Weighted Anderson clusters for the spin-(1, ½, ½, 1) Heisenberg orthogonal-dimer chain

Each cell n ∈ ℤ has spins aₙ, bₙ, cₙ and dₙ of lengths 1, ½, ½ and 1 (ħ = 1), and

H = Σₙ [aₙ·bₙ + aₙ·cₙ + bₙ·dₙ + cₙ·dₙ + 0.5 (bₙ·cₙ + dₙ·aₙ₊₁)].

Bound the ground-state energy per cell, e, by sharing each coupling among its copies in a finite cluster, equally and then optimally.

Gaps come from the printed, rounded bounds.

If the translates of K add up to H, then e is at least K's lowest level. All bounds are verified and rounded outwards. On the consecutive sites a₁, b₁, c₁, d₁, a₂ (written a₁…a₂), equal shares give

K = a₁·b₁ + a₁·c₁ + b₁·d₁ + c₁·d₁ + (1/2) (b₁·c₁ + d₁·a₂).

For total spin 0, with a₁ + b₁ and a₁ + b₁ + c₁ of lengths (½, 0), (½, 1), (3/2, 1) or (3/2, 2), the matrix is [[−23/8, 2√2/3, 2/3, 0], [2√2/3, −37/24, −√2/3, √10/6], [2/3, −√2/3, −29/24, √5/6], [0, √10/6, √5/6, 1/8]]. The sectors of K begin at −3.6674 for total spin 0 (4 multiplets), −3.372 for 1 (9), −2.589 for 2 (8), −0.500 for 3 (4) and 2.625 for 4 (1). The lowest is a root of 512λ³ + 2368λ² + 1560λ − 873. So e ≥ −3.668.

On a₁…b₂, equal shares give

K = (1/2) (a₁·b₁ + a₂·b₂ + b₁·c₁ + d₁·a₂) + a₁·c₁ + b₁·d₁ + c₁·d₁.

The sectors of K begin at −3.6312 for total spin ½ (13 multiplets), −3.101 for 3/2 (17), −2.118 for 5/2 (12), −0.312 for 7/2 (5) and 2.625 for 9/2 (1). So e ≥ −3.632.

The lowest multiplet has ⟨a₁·b₁⟩ = −0.63 and ⟨a₂·b₂⟩ = −0.95. To first order, moving part of a positive coupling to a copy with a higher mean raises the level. Optimizing and rounding gives

K = 0.75 a₁·b₁ + 0.25 a₂·b₂ + a₁·c₁ + b₁·d₁ + c₁·d₁ + 0.5 b₁·c₁ + 0.5 d₁·a₂.

The sectors of K begin at −3.580 for total spin ½, −3.166 for 3/2, −2.328 for 5/2, −0.377 for 7/2 and 2.625 for 9/2. So e ≥ −3.580.

Matrix-product states of bond dimension χ give e ≤ −3.069 (χ = 2), −3.346 (χ = 4), −3.406 (χ = 8), −3.411 (χ = 16) and −3.412 (χ = 32 to 48). For 11 of the 22 clusters tried, picked by their results, the table has the lower bound with equal shares, that level's total spin, and the bound with optimized shares. A gap is the distance to −3.412 as a fraction of |e| ≈ 3.412.

cluster | spins | states | equal shares | total spin | gap | optimized | gap | time
a₁…a₂ | 5 | 108 | −3.668 | 0 | 7.5% | −3.668 | 7.5% | 0.03 s
b₁…c₂ | 6 | 144 | −4.050 | 0 | 19% | −4.050 | 19% | 0.03 s
a₁…b₂ | 6 | 216 | −3.632 | ½ | 6.4% | −3.580 | 4.9% | 0.03 s
c₁…d₂ | 6 | 216 | −3.632 | ½ | 6.4% | −3.580 | 4.9% | 0.03 s
d₁…a₃ | 6 | 324 | −3.494 | 1 | 2.4% | −3.494 | 2.4% | 0.02 s
a₁…c₂ | 7 | 432 | −3.529 | 1 | 3.4% | −3.494 | 2.4% | 0.05 s
a₁…d₂ | 8 | 1296 | −3.561 | 0 | 4.4% | −3.493 | 2.4% | 0.2 s
b₁…b₃ | 9 | 2592 | −3.714 | ½ | 8.9% | −3.481 | 2.0% | 0.1 s
a₁…a₃ | 9 | 3888 | −3.476 | 1 | 1.9% | −3.448 | 1.1% | 0.2 s
d₁…a₄ | 10 | 11664 | −3.488 | 0 | 2.2% | −3.448 | 1.1% | 0.9 s
a₁…c₃ | 11 | 15552 | −3.525 | 0 | 3.3% | −3.448 | 1.1% | 6 s

So −3.448 ≤ e ≤ −3.412. The lower bound comes from the row d₁…a₄, whose shares are listed below. The cluster b₁…c₂, which cuts a₁·b₁, a₁·c₁ on the left and b₂·d₂, c₂·d₂ on the right, leaves an optimized gap of 0.638, which is 7.8 times the 0.082 of d₁…a₃, which cuts b₁·d₁, c₁·d₁ on the left and a₃·b₃, a₃·c₃ on the right. On b₁…b₃ optimizing gains 0.233. With the rest kept equal, reweighting aₙ·bₙ, bₙ·dₙ and cₙ·dₙ alone recovers 93% of the unrounded gain; bₙ·cₙ and dₙ·aₙ₊₁ alone, 23% (separate gains need not add up).

On d₁…a₄, the rounded shares below, listed from left to right, prove e ≥ −3.448. At the optimum, some state of the lowest level gives all copies of a term one mean. The means are uncertified.

term | copies' means at equal shares | new shares | common mean at the optimum | trial state
aₙ·bₙ | −0.71, −0.76 | 0.42, 0.58 | −0.733 | −0.728
aₙ·cₙ | −0.71, −0.76 | 0.42, 0.58 | −0.733 | −0.728
bₙ·dₙ | −0.76, −0.71 | 0.58, 0.42 | −0.733 | −0.728
cₙ·dₙ | −0.76, −0.71 | 0.58, 0.42 | −0.733 | −0.728
bₙ·cₙ | 0.25, 0.25 | 0.25, 0.25 | 0.250 | 0.250
dₙ·aₙ₊₁ | −1.50, −0.99, −1.50 | 0.06, 0.38, 0.06 | −1.282 | −1.252

Periodic rings have the uncertified energies per cell −3.4927 for 2 cells (below [−3.448, −3.412]) and −3.3745 for 3 (above).

With coupling J on bₙ·cₙ and dₙ·aₙ₊₁, the cluster a₁…b₂ has these rounded best shares. The upper bounds use χ ≤ 16.

J | equal-share bound | shares of aₙ·bₙ | e ≥ | e ≤
0.25 | −3.370 | 0.9, 0.1 | −3.280 | −3.178
0.75 | −3.925 | 0.7, 0.3 | −3.897 | −3.673
1 | −4.241 | 0.6, 0.4 | −4.229 | −3.954
1.5 | −4.936 | 0.55, 0.45 | −4.932 | −4.555